Ground-state bootstrap of coupled anharmonic modes

On the whole of ℝ², with ħ = 1, H = ½(p_x² + p_y²) + V and
  V = x² + 0.5x⁴ + 0.5y² + 0.1y⁴ − 0.5x²y − 0.1xy².
Bound the ground energy E₀ on both sides.

Bounds, including derived ones, are rounded outwards (lower ones down, upper ones up). Widths and growth factors come from the printed numbers, and keep two significant digits.

The partial derivatives of V are
  V_x = 2x³ − xy − 0.1y² + 2x
  V_y = 0.4y³ − 0.5x² − 0.2xy + y
Stationarity, ⟨[H, O]⟩ = 0, gives
  O = xp_x: ⟨p_x²⟩ = 2⟨x⁴⟩ − ⟨x²y⟩ − 0.1⟨xy²⟩ + 2⟨x²⟩
  O = yp_y: ⟨p_y²⟩ = 0.4⟨y⁴⟩ − 0.5⟨x²y⟩ − 0.2⟨xy²⟩ + ⟨y²⟩
  O = p_x: 2⟨x³⟩ − ⟨xy⟩ − 0.1⟨y²⟩ + 2⟨x⟩ = 0
  O = p_y: 0.4⟨y³⟩ − 0.5⟨x²⟩ − 0.2⟨xy⟩ + ⟨y⟩ = 0
So E₀ = ⟨ε⟩, with ε = 1.5x⁴ + 0.3y⁴ − 1.25x²y − 0.25xy² + 2x² + y².

Every state has ⟨O†O⟩ ≥ 0, and the ground state also has ⟨O†[H, O]⟩ ≥ 0, as O cannot lower its energy. For O = ∂_x + W, with a polynomial W, these are ⟨P⟩ ≥ 0 and ⟨N⟩ ≥ 0, where
  P = xV_x + W² − W_x, N = ½V_xx − 2WV_x + 0.5|∇W|², and likewise in the other variables.

From below:
  O = ∂_x + 1.6x + 0.01x² − 0.06y²: P₁ = 2.0001x⁴ − 0.0012x²y² + 0.0036y⁴ + 0.032x³ − x²y − 0.292xy² + 4.56x² − 0.02x − 1.6
  O = ∂_y + 0.02 + 1.1y − 0.45x² + 0.04y²: P₂ = 0.2025x⁴ − 0.036x²y² + 0.4016y⁴ − 1.49x²y − 0.2xy² + 0.088y³ − 0.018x² + 2.2116y² − 0.036y − 1.0996
  ε − 0.5P₁ − 0.5P₂ = 0.3987x⁴ + 0.0186x²y² + 0.0974y⁴ − 0.016x³ − 0.005x²y − 0.004xy² − 0.044y³ − 0.271x² − 0.1058y² + 0.01x + 0.018y + 1.3498
This equals 1.264 + vᵀGv, where the positive pivots of G's Gaussian elimination show that it is a sum of squares:
  v = (y², x², y, x, 1), G = [0.0974, 0.0093, −0.022, −0.002, −0.0578; 0.0093, 0.3987, −0.0025, −0.008, −0.137; −0.022, −0.0025, 0.0098, 0, 0.009; −0.002, −0.008, 0, 0.003, 0.005; −0.0578, −0.137, 0.009, 0.005, 0.0858], pivots ≈ 0.097, 0.40, 0.0048, 0.0028, 0.0042
Hence E₀ ≥ 1.264.

From above:
  O = ∂_x + 2.1x: N₃ = −8.4x⁴ + 4.2x²y + 0.42xy² − 5.4x² − 0.5y + 3.205
  O = ∂_y + 1.3y: N₄ = −1.04y⁴ + 1.3x²y + 0.52xy² − 2y² − 0.1x + 1.345
  −ε − 0.27N₃ − 0.44N₄ + 0.01V_x + 0.02V_y = 0.768x⁴ + 0.1576y⁴ + 0.02x³ − 0.456x²y − 0.0922xy² + 0.008y³ − 0.552x² − 0.014xy − 0.121y² + 0.064x + 0.155y − 1.45715
This equals −1.64 + vᵀGv:
  v = (y², x², y, x, 1), G = [0.1576, 0, 0.004, −0.0461, −0.098; 0, 0.768, −0.228, 0.01, −0.29; 0.004, −0.228, 0.075, −0.007, 0.0775; −0.0461, 0.01, −0.007, 0.028, 0.032; −0.098, −0.29, 0.0775, 0.032, 0.18285], pivots ≈ 0.16, 0.77, 0.0072, 0.013, 0.0056
Hence E₀ ≤ 1.64.

Give weight 1 to x and y and weight 2 to each momentum. Both conditions, for all O up to a total weight, and stationarity, for products of two such O, form a semidefinite program in the moments. Its least and greatest ⟨H⟩ bound E₀, and its duals are checked exactly. The width between the bounds is relative to the zero-point energy, E₀ − min V ≈ 1.39.

constraints | free moments | lower | upper | width | seconds
⟨V⟩ with position moments only | 14 | −0.0001 | none | — | 0.01
weight 2, without ⟨O†[H, O]⟩ ≥ 0 | 11 | 1.27 | none | — | 0.02
weight 2 (8 operators) | 17 | 1.27 | 1.59 | 0.23 | 0.03
weight 3 (16 operators) | 35 | 1.38820 | 1.3947 | 0.0047 | 0.09
weight 4 (30 operators) | 52 | 1.3887349 | 1.388782 | 3.4×10⁻⁵ | 0.4
weight 5 (50 operators) | 85 | 1.38873631 | 1.38873634 | 2.2×10⁻⁸ | 2

Trial states give E₀ ≤ 1.3917 (Hartree product) and E₀ ≤ 1.38873632 (44 oscillator states a variable). The bootstrap's upper bound passes the first at weight 4.

With constraints left out at weight 3, each bound's distance from the opposite end of the best interval, [1.38873631, 1.38873632], grows by the factor in brackets:

restriction | lower | upper
momenta appear in no product | 1.3861 (×4.9) | 1.57 (×30)
no O above weight 2 mixes variables | 1.38809 (×1.2) | 1.400 (×1.9)
⟨O†O⟩ only without momenta | 0.76 (×1200) | 1.52 (×22)
⟨O†O⟩ only to weight 2 | 1.27 (×220) | 1.58 (×32)
no O of weight 3 acts on y | 1.351 (×70) | 1.458 (×12)

The same constraints bound other means. The further columns are uncertified.

mean of | certified at weight 3 | a loose optimum at weight 2, without ⟨O†[H, O]⟩ ≥ 0 | Hartree product state
x | [0.0112, 0.0150] | 0.013 | 0.012
y | [0.0910, 0.0947] | 0.10 | 0.092
x² | [0.2694, 0.2732] | 0.31 | 0.27
y² | [0.4196, 0.4241] | 0.47 | 0.42
xy | [0.0027, 0.0056] | 0.0050 | 0.0011
x⁴ | [0.2094, 0.2166] | 0.099 | 0.21
p_x² | [0.9271, 0.9352] | 0.79 | 0.93

The covariance of x and y is in [0.0012, 0.0046], so they are correlated. The variance of x is at least 0.269, so the dipole sum rule makes its polarizability at least 4 × 0.269² ≥ 0.289. The harmonic approximation min V + ½Σω, with min V ≈ 0 and ω ≈ 1, 1.41, gives 1.205, which is provably too low.